Density-matrix conditions for a seven-site piece of the triangular lattice in the Hubbard model

The sites, with one orbital each, lie on a triangular grid:

   1   2
 3   4   5   6
           7

The 10 nearest-neighbour bonds are 1–2, 3–4–5–6–7, 1–3, 1–4, 2–4, 2–5 and 5–7. The Hamiltonian is H = −Σ tᵢⱼhᵢⱼ + U Σ nᵢ↑nᵢ↓, where hᵢⱼ = Σσ (c†ᵢσ cⱼσ + h.c.) hops along a bond. The hopping tᵢⱼ is 2 on 3–4, and 1 on the other bonds, with U = 8.

We bound E₀, the lowest energy of this finite lattice model with four electrons and any spin, by minimizing ⟨H⟩ under conditions that every two-electron density matrix obeys. The dual solutions are verified in interval arithmetic.

Bounds are rounded outwards (lower ones down, upper ones up). Gaps, gains and their percentages come from the printed numbers.

The one-electron levels are −3.503, −1.908, −0.265, 0.540, 1, 1.769 and 2.366, so four free electrons close a shell below a gap of 1.643. The best determinant found, which breaks spin symmetry with |n↑ − n↓| up to 0.66, gives E₀ ≤ −6.6097 and a Lanczos vector of spin 0 over 441 determinants gives E₀ ≤ −8.2954, a correlation energy of 1.6857.

Averaged over spin rotations and the symmetry (6↔7), the one- and two-electron density matrices have 437 distinct entries, which fix ⟨H⟩ and are tied by ⟨Σnᵢ⟩ = 4 and ⟨c†c(Σnᵢ − 4)⟩ = 0. Condition D asks for ⟨A†A⟩ ≥ 0 for every combination A of products cc, which gives blocks of 28 singlet and 21 triplet pairs. Alone, it lets all 6 electron pairs take the ground state of two electrons with the one-body terms divided by 3. That energy is at least −1.9599 for a singlet and −1.8037 for a triplet, so E₀ ≥ 6×(−1.9599) = −11.7594. This puts 3.45 electrons in one orbital.

Q does the same for c†c†, and G for c†c less a constant, with 49 charge and 49 spin operators. T1 and T2 ask for ⟨A†A + AA†⟩ ≥ 0 with A made of ccc or of c†cc, in which three-electron terms cancel; T2 has 343 spin-½ and 147 spin-3/2 operators. Symmetry splits the blocks further.

conditions | largest block | seconds | E₀ ≥ | gap/correlation energy
DQ | 22 | 0.1 | −9.333 | 62%
DG | 37 | 0.2 | −8.456 | 9.5%
DQG | 37 | 0.2 | −8.4181 | 7.3%
DQG + T1 | 76 | 0.5 | −8.3679 | 4.3%
DQG + T2 terms within a bond | 57 | 0.3 | −8.4106 | 6.8%
DQG + T2 terms on any two sites | 99 | 0.4 | −8.3707 | 4.5%
DQG + T1 + T2 | 234 | 5.3 | −8.3043 | 0.53%

The optima found violate the missing conditions by these lowest eigenvalues, for A with a unit vector of coefficients over distinct products of spin orbitals.

optimum | Q (singlet, triplet) | G (charge, spin) | T1 (spin ½, 3/2) | T2 (spin ½, 3/2)
D | −0.91, −0.91 | −0.92, −3.4 | −0.95, −0.95 | −3.4, −3.4
DQ | imposed | −0.086, −0.20 | −0.052, −0.038 | −0.21, −0.23
DG | −0.042, ≥ 0 | imposed | −0.049, −0.0017 | −0.080, −0.020
DQG | imposed | imposed | −0.018, ≥ 0 | −0.033, −0.014
DQG + T1 | imposed | imposed | imposed | −0.017, −0.011

A most violated T2 operator at the DQG optimum has 2%, 58% and 40% of its weight on one, two and three sites. Of the 0.1138 that T1 and T2 gain together, T1 alone brings 44% and T2 within bonds 7%. Taking one block out of DQG lowers its unrounded bound by 2.216 for D's singlets, 0.309 for G's spin block, 0.037 for Q's singlets, 0.029 for G's charge block and 0.011 for D's triplets, and by under 0.001 for Q's triplets. Some of the uncertified optimal moments compare with the symmetry-averaged trial state's as follows.

moment | DQ | DQG | all five | trial state
⟨n₁⟩ | 0.520 | 0.516 | 0.518 | 0.516
⟨n₂⟩ | 0.410 | 0.427 | 0.398 | 0.394
⟨n₃⟩ | 0.576 | 0.563 | 0.553 | 0.552
⟨n₄⟩ | 0.631 | 0.606 | 0.607 | 0.606
⟨n₅⟩ | 0.643 | 0.648 | 0.652 | 0.652
⟨n₁↑n₁↓⟩ | 0.004 | 0.013 | 0.016 | 0.016
⟨n₂↑n₂↓⟩ | 0.001 | 0.006 | 0.008 | 0.008
⟨n₃↑n₃↓⟩ | 0.006 | 0.018 | 0.020 | 0.020
⟨n₄↑n₄↓⟩ | 0.012 | 0.033 | 0.036 | 0.036
⟨n₅↑n₅↓⟩ | 0.012 | 0.023 | 0.028 | 0.029
⟨h₁₂⟩ | 0.711 | 0.705 | 0.706 | 0.707
⟨h₁₃⟩ | 0.970 | 0.920 | 0.930 | 0.932
⟨h₁₄⟩ | 0.978 | 0.945 | 0.956 | 0.958
⟨h₂₄⟩ | 0.853 | 0.832 | 0.834 | 0.834
⟨h₂₅⟩ | 0.626 | 0.640 | 0.591 | 0.584
⟨S₁·S₂⟩ | −0.061 | −0.053 | −0.046 | −0.045
⟨S₁·S₃⟩ | −0.195 | −0.140 | −0.144 | −0.143
⟨S₁·S₄⟩ | −0.232 | −0.155 | −0.157 | −0.157
⟨S₂·S₄⟩ | −0.149 | −0.107 | −0.103 | −0.103
natural occupation 1 | 1.925 | 1.872 | 1.863 | 1.860
natural occupation 2 | 1.768 | 1.709 | 1.754 | 1.764
natural occupation 3 | 0.075 | 0.130 | 0.116 | 0.117
natural occupation 4 | 0.073 | 0.109 | 0.113 | 0.111

As U varies, the first three rungs give these lower bounds.

U | best determinant | trial spin | E₀ ≤ | DQ | DG | DQG | last gap/correlation energy
−4 | −13.400 | 0 | −14.317 | −26.623 | −14.369 | −14.359 | 4.6%
1 | −10.2162 | 0 | −10.2674 | −10.345 | −10.2707 | −10.2695 | 4.1%
2 | −9.6163 | 0 | −9.8102 | −10.036 | −9.8234 | −9.8184 | 4.2%
4 | −8.428 | 0 | −9.120 | −9.667 | −9.172 | −9.155 | 5.1%
8 | −6.6097 | 0 | −8.2954 | −9.333 | −8.456 | −8.4181 | 7.3%
16 | −5.482 | 0 | −7.565 | −9.102 | −7.903 | −7.857 | 14%